Covering a molecule with small reduced density matrices: 10 electrons in 8 orbitals of the molecule OCC=S with its O–C2 bond stretched to 1.60 Å

The molecule C₂H₄OS (SMILES OCC=S, with its heavy atoms numbered from the left), with its O–C2 bond stretched from 1.39 to 1.60 Å. Bond lengths in Å: C2–H6 1.10; C3–H8 1.09. We keep 10 electrons in 8 localized RHF/cc-pVDZ orbitals, and freeze the other 30. Filled in the mean field: 1 = sp(O), 2 = σ(C3–H8), 3 = σ(O–C2), 4 = σ(C2–H6), 5 = p(O). Empty: 6 = σ*(O–C2), 7 = σ*(C2–H6), 8 = σ*(C3–H8).

H = Σ h_pq E_pq + ½ Σ (pq|rs)(E_pq E_rs − δ_qr E_ps), where E_pq = a_p†a_q + b_p†b_q, and a and b annihilate up and down electrons. Our bounds are for this finite model, defined by these rounded integrals, with h_pq = h_qp, (pq|rs) = (qp|rs) = (rs|pq) and all others zero. Repulsion integrals under 12 were replaced by their mean field. All energies are in millihartree.
h11 = −4909, h22 = −3005, h33 = −4818, h44 = −3654, h55 = −4566, h66 = −3975, h77 = −2772, h88 = −2086, h12 = −3, h13 = −297, h14 = −19, h16 = −125, h18 = 43, h23 = 21, h24 = −14, h26 = −86, h28 = −204, h34 = −100, h35 = −25, h36 = −497, h37 = −48, h38 = −87, h45 = −37, h46 = 135, h47 = −329, h57 = 92, h67 = 104, h68 = −127, h78 = −32
(11|11) = 890, (11|22) = 153, (11|33) = 565, (11|44) = 251, (11|55) = 711, (11|66) = 509, (11|77) = 252, (11|88) = 155, (22|22) = 710, (22|33) = 203, (22|44) = 248, (22|55) = 164, (22|66) = 229, (22|77) = 239, (22|88) = 642, (33|33) = 712, (33|44) = 365, (33|55) = 593, (33|66) = 630, (33|77) = 369, (33|88) = 205, (44|44) = 691, (44|55) = 262, (44|66) = 425, (44|77) = 629, (44|88) = 240, (55|55) = 759, (55|66) = 520, (55|77) = 264, (55|88) = 167, (66|66) = 631, (66|77) = 430, (66|88) = 227, (77|77) = 626, (77|88) = 233, (88|88) = 637
(13|13) = 42, (15|15) = 98, (16|16) = 41, (28|28) = 153, (35|35) = 41, (36|36) = 182, (37|37) = 12, (46|46) = 24, (47|47) = 152, (56|56) = 22, (67|67) = 24
(11|13) = 17, (11|16) = −15, (11|18) = −19, (11|26) = 14, (11|28) = 18, (11|36) = 186, (11|38) = 23, (11|46) = −24, (11|47) = 30, (11|57) = −33, (11|67) = −17, (11|68) = 18, (22|16) = 12, (22|23) = 14, (22|26) = −35, (22|28) = 13, (22|36) = −37, (22|38) = −16, (22|46) = 12, (22|47) = 22, (22|68) = −16, (33|13) = 48, (33|16) = 49, (33|26) = 20, (33|28) = 29, (33|34) = 20, (33|36) = 81, (33|38) = 25, (33|46) = −32, (33|47) = 78, (33|57) = −12, (33|67) = −16, (33|68) = 12, (44|16) = 27, (44|26) = 12, (44|28) = 27, (44|35) = 13, (44|36) = −95, (44|37) = 24, (44|57) = 16, (55|13) = 26, (55|18) = −12, (55|26) = 14, (55|28) = 21, (55|36) = 178, (55|38) = 23, (55|46) = −24, (55|47) = 35, (55|57) = −33, (55|67) = −14, (55|68) = 17, (66|13) = 28, (66|16) = 41, (66|26) = 21, (66|28) = 33, (66|34) = 16, (66|36) = 12, (66|38) = 19, (66|46) = −22, (66|47) = 103, (77|16) = 28, (77|26) = 13, (77|28) = 26, (77|36) = −97, (77|37) = 19, (77|57) = 16, (88|23) = 12, (88|26) = −30, (88|36) = −34, (88|38) = −16, (88|47) = 22, (88|68) = −15
(13|16) = 37, (13|36) = 19, (15|35) = 30, (15|56) = 16, (28|68) = −12, (34|46) = −15, (34|67) = −12, (35|56) = 25, (36|47) = −39, (36|57) = −18, (36|68) = 12, (37|67) = −15, (46|67) = 20

We want to raise a lower bound on the energy E of the lowest singlet by treating small clusters of orbitals exactly. Which clusters should they be, and how much does it matter that they agree where they overlap? The variational 2-RDM (two-electron reduced density matrix) lower bound, or bootstrap, is a semidefinite program. Its unknowns are the one- and two-body moments (expectation values), and it minimizes ⟨H⟩ under conditions that the true state meets. The moments that it finds, the minimizer, need not be those of any state. They can be taken real, and averaged over spin rotations. We start with the sum rules ⟨N⟩ = 10, ⟨E_pq N⟩ = 10⟨E_pq⟩ and ⟨S²⟩ = 0, and with ⟨O†O⟩ ≥ 0 for every O that removes two electrons (the P condition), adds two (Q) or moves one (G). At each step we try several further conditions, and keep the cheapest that gains at least two thirds as much as the best.

For orbital 1, say, α1 = a1†a1, β1 = b1†b1, α1′ = 1 − α1, n1 = E11, m1 = 2 − n1, S1 is its spin, and z1 and s1 project on zero and single occupation. A configuration lists the number of electrons in each orbital. The upper bound comes from a trial state, here the lowest singlet eigenvector, at −24499.759. Its main configurations, with their weights rounded down, are 22222000 96.3%, 22022200 1.6%, 22202020 0.77%, 20222002 0.72%, 22112110 0.12%, 12122200 0.08%. Numbers are computed in floating point unless they are called proved. Proved bounds are rounded outwards. Unproved energies and gains can be off by 1 in their last digit, as we round them so that they add up. Working uses the printed numbers, an expectation value given without working uses the unrounded moments, and a 0 may be a small number rounded.

Step 1. P, Q and G give −24501.148, which leaves a gap of 1.389. We show a few of the moments, rounded, in units of 10⁻⁵. We mostly pick ones that differ a lot from the trial state's, or that a test below depends on.
moment | meaning | trial state | minimizer
z4 | σ(C2–H6) empty | 808 | 873
m2n6 | holes in σ(C3–H8) times electrons in σ*(O–C2) | 67 | 1379
m4n6 | holes in σ(C2–H6) times electrons in σ*(O–C2) | 268 | 1000
m4n7 | holes in σ(C2–H6) times electrons in σ*(C2–H6) | 3312 | 3531
n6n8 | electrons in σ*(O–C2) times electrons in σ*(C3–H8) | 72 | 1600
S3·S4 | spin correlation of σ(O–C2) and σ(C2–H6) | −22 | −27
E64² | a pair from σ(C2–H6) to σ*(O–C2) | −2332 | −4691
Against the trial state, the minimizer changes the terms of H that move no electrons by +2.34. Among the others, it saves most on moving a pair from σ(C2–H6) to σ*(O–C2) (−0.57), then two electrons from σ(O–C2) and σ(C2–H6) to σ*(O–C2) and σ*(C2–H6) (−0.42), then a pair from σ(C3–H8) to σ*(C3–H8) (−0.40).
With K = n6 + n7 + n8 electrons excited, ⟨K(K − 1)⟩/⟨K⟩ would be 1 for double excitations alone. It is 1.04 in the trial state and 1.74 in the minimizer, whose excitations come in larger bunches.

Erdahl's T1 condition is ⟨O†O + OO†⟩ ≥ 0 for any sum O of products of three annihilators. The three-body terms cancel. T2 is like T1, but for products of a creator followed by two annihilators. The negative eigenvalues of the whole T1 matrix, over spin orbitals, add up to −5887 in those units, with most weight on products of the orbitals 467 (12%), 478 (8%), 247 (7%) and 368 (7%). Those of T2 add up to −26195, led by 3†47 (5%), 6†47 (3%), 7†36 (3%) and 6†36 (3%).

To find the numbered tests, we scan thousands of simple inequalities at the minimizer, and pick a few that it breaks, favouring short ones with a large estimated gain.

(1) W = 3 S4·S7 + S3·S4 vanishes unless σ(C2–H6) has an unpaired electron. If only orbital 7 has one too, W ≥ −9/4, and if only 3 has, W ≥ −¾. If both have, W is 1 in the quartet and −1 ± ½√7 in the doublets. So, rounding down, W ≥ −(19/8) s4.
⟨(19/8) s4 + 3 S4·S7 + S3·S4⟩ = (19/8)(91) + 3(−80) + (−27) ≈ −51, which is impossible. The trial state gives 33.

(2) X = α6 + α7 − α4′ takes integer values, so X(X − 1) ≥ 0.
⟨½X(X − 1)⟩ = ⟨α4′ − α4′α6 − α4′α7 + α6α7⟩ = 918 − 245 − 909 + 192 = −44, which is impossible. The trial state gives 11.6.

We can ask that a few orbitals have a positive reduced density matrix, with only the electron numbers and spins that the other orbitals can complete. Its higher moments are new unknowns, shared with any other condition on those orbitals.
A condition's cost is its number of Lagrange multipliers: one for an equation or inequality, and r(r + 1)/2 for each spin block with r rows, which makes 6304 for P, Q and G. Its least eigenvalue is that of its matrix at the current minimizer, in the moments' units, with a row for each distinct product of operators. Its gain is the rise in the bound when we add it and solve again. A density matrix has a row for each allowed state. Higher moments are chosen to make the least eigenvalue as large as possible, even where kept conditions share them.
We rank the small sets of orbitals by an estimate of their gain, and try the leading ones and a few others.
condition | cost | least eigenvalue | gain
density matrix of {3,4,7} | 105 | −10 | 0.480
density matrix of {3,7,8} | 105 | −2.9 | 0.003
density matrix of {4,5,7} | 105 | −4.8 | 0.208
density matrix of {4,6,7} | 105 | −8.1 | 0.464
We keep the density matrix of {3,4,7}, and the gap falls to 0.909.

T2′ extends T2 by letting each of its two squares add its own single annihilators, on any of the same orbitals, to O. Braces limit O to some orbitals. Doublet or quartet limits O to that spin. Occupation probabilities are only the diagonal of a density matrix: each pattern of up and down electrons on the orbitals gets a nonnegative probability. Three-positivity is ⟨O†O⟩ ≥ 0 for every O with terms of degree one and three, with the three-body moments as new unknowns.
How much of that density matrix was needed? Each of these follows from it, and is tried in its place.
condition | cost | least eigenvalue | gain | part of its gain
occupation probabilities of {3,4,7} | 36 | −1.8 | 0.022 | 5%
T1 on {3,4,7} | 37 | −50 | 0.152 | 32%
quartet T2 on {3,4,7} | 45 | −109 | 0.201 | 42%
density matrices of {3,4}, {3,7} and {4,7} | 45 | −2.3 | 0.020 | 4%
T2′ on {3,4,7} | 606 | −122 | 0.404 | 84%
T1 on {3,4,7} plus T2′ on {3,4,7} | 643 | – | 0.404 | 84%
three-positivity on {3,4,7} | 1094 | −130 | 0.465 | 97%

Step 2. The unit is now 10⁻⁴.
moment | meaning | trial state | minimizer
m2n6 | holes in σ(C3–H8) times electrons in σ*(O–C2) | 7 | 149
m3n8 | holes in σ(O–C2) times electrons in σ*(C3–H8) | 8 | 134
n6n8 | electrons in σ*(O–C2) times electrons in σ*(C3–H8) | 7 | 154
E82² | a pair from σ(C3–H8) to σ*(C3–H8) | −1719 | −1748
E73E64 | electrons from σ(O–C2) to σ*(C2–H6) and from σ(C2–H6) to σ*(O–C2) | −274 | −100
⟨K(K − 1)⟩/⟨K⟩ is 1.71, against 1.04 in the trial state.

An independent density matrix keeps its higher moments to itself, which matters only if it has two or more orbitals in common with another.
condition | cost | least eigenvalue | gain if independent | gain
density matrix of {2,6,8} | 105 | −1.8 | – | 0.181
density matrix of {4,5,7} | 105 | −0.39 | 0.096 | 0.117
density matrix of {4,6,7} | 105 | −0.34 | 0.054 | 0.056
density matrix of {4,6,8} | 105 | −1.6 | – | 0.052
density matrix of {6,7,8} | 105 | −0.48 | – | 0.011
We keep the density matrix of {2,6,8}, and the gap falls to 0.728.

Step 3.
moment | meaning | trial state | minimizer
m2n7 | holes in σ(C3–H8) times electrons in σ*(C2–H6) | 3 | 30
m3n6 | holes in σ(O–C2) times electrons in σ*(O–C2) | 717 | 734
m3n8 | holes in σ(O–C2) times electrons in σ*(C3–H8) | 8 | 27
n7n8 | electrons in σ*(C2–H6) times electrons in σ*(C3–H8) | 3 | 41
E73E64 | electrons from σ(O–C2) to σ*(C2–H6) and from σ(C2–H6) to σ*(O–C2) | −274 | −98
⟨K(K − 1)⟩/⟨K⟩ is 1.23, against 1.04 in the trial state.

The negative eigenvalues of T1 add up to −261, led by 368 (14%), 247 (12%), 347 (10%) and 467 (10%). Those of T2 add up to −1124, led by 6†47 (4%), 8†47 (4%), 7†67 (3%) and 2†36 (3%).

(3) X = α6 + α8 − α3′ takes integer values, so X(X − 1) ≥ 0.
⟨½X(X − 1)⟩ = ⟨α3′ − α3′α6 − α3′α8 + α6α8⟩ = 190 − 189 − 7 + 3 = −3, which is impossible. The trial state gives 0.6.

condition | cost | least eigenvalue | gain if independent | gain
density matrix of {1,5,6} | 105 | 0 | – | 0.000
density matrix of {3,6,8} | 105 | −0.19 | 0.016 | 0.023
density matrix of {4,5,7} | 105 | −0.33 | 0.080 | 0.096
density matrix of {4,6,7} | 105 | −0.28 | 0.033 | 0.034
density matrix of {4,7,8} | 105 | −0.34 | 0.015 | 0.016
We keep the density matrix of {4,5,7}, and the gap falls to 0.632.

Step 4.
moment | meaning | trial state | minimizer
m2n7 | holes in σ(C3–H8) times electrons in σ*(C2–H6) | 3 | 30
n6n7 | electrons in σ*(O–C2) times electrons in σ*(C2–H6) | 24 | 51
n7n8 | electrons in σ*(C2–H6) times electrons in σ*(C3–H8) | 3 | 36
E63² | a pair from σ(O–C2) to σ*(O–C2) | −2568 | −2586
E73E64 | electrons from σ(O–C2) to σ*(C2–H6) and from σ(C2–H6) to σ*(O–C2) | −274 | −105
Against the trial state, the minimizer changes the terms of H that move no electrons by +1.77. Among the others, it saves most on moving two electrons from σ(O–C2) and σ(C2–H6) to σ*(O–C2) and σ*(C2–H6) (−0.37), then a pair from σ(O–C2) to σ*(O–C2) (−0.32), then a pair from σ(C3–H8) to σ*(C3–H8) (−0.28).
⟨K(K − 1)⟩/⟨K⟩ is 1.21, against 1.04 in the trial state.

condition | cost | least eigenvalue | gain if independent | gain
density matrix of {3,6,8} | 105 | −0.18 | 0.012 | 0.017
density matrix of {3,7,8} | 105 | −0.01 | 0.000 | 0.000
density matrix of {4,6,7} | 105 | −0.24 | 0.028 | 0.034
density matrix of {4,7,8} | 105 | −0.20 | 0.006 | 0.006
We keep the density matrix of {4,6,7}, and the gap falls to 0.598.

In one more step we solve with 4 conditions, but the one that we would keep narrows the gap by only 3%. We stop without it.

These four additions cost 420. Leaving out each addition in turn would lose 0.072, 0.146, 0.096 and 0.034. For comparison, P, Q and G would leave 0.388 with all of T1 at a cost of 15792, or 0.007 with all of T2′ at a cost of 164856.

For the conditions that we kept, the Lagrange multipliers write H as a constant plus terms with nonnegative expectation values (a sum-of-squares certificate, too long to print). Rounding them and the trial state, checking in exact arithmetic and rounding the result outwards proves −24500.357 ≤ E ≤ −24499.758.
Evaluating the certificate in the trial state shows where the remaining gap is, rounded so as to add up: 0.080 in P, 0.070 in Q, 0.347 in G, 0.020 in the density matrix of {3,4,7}, 0.038 in the density matrix of {2,6,8}, 0.025 in the density matrix of {4,5,7} and 0.018 in the density matrix of {4,6,7}.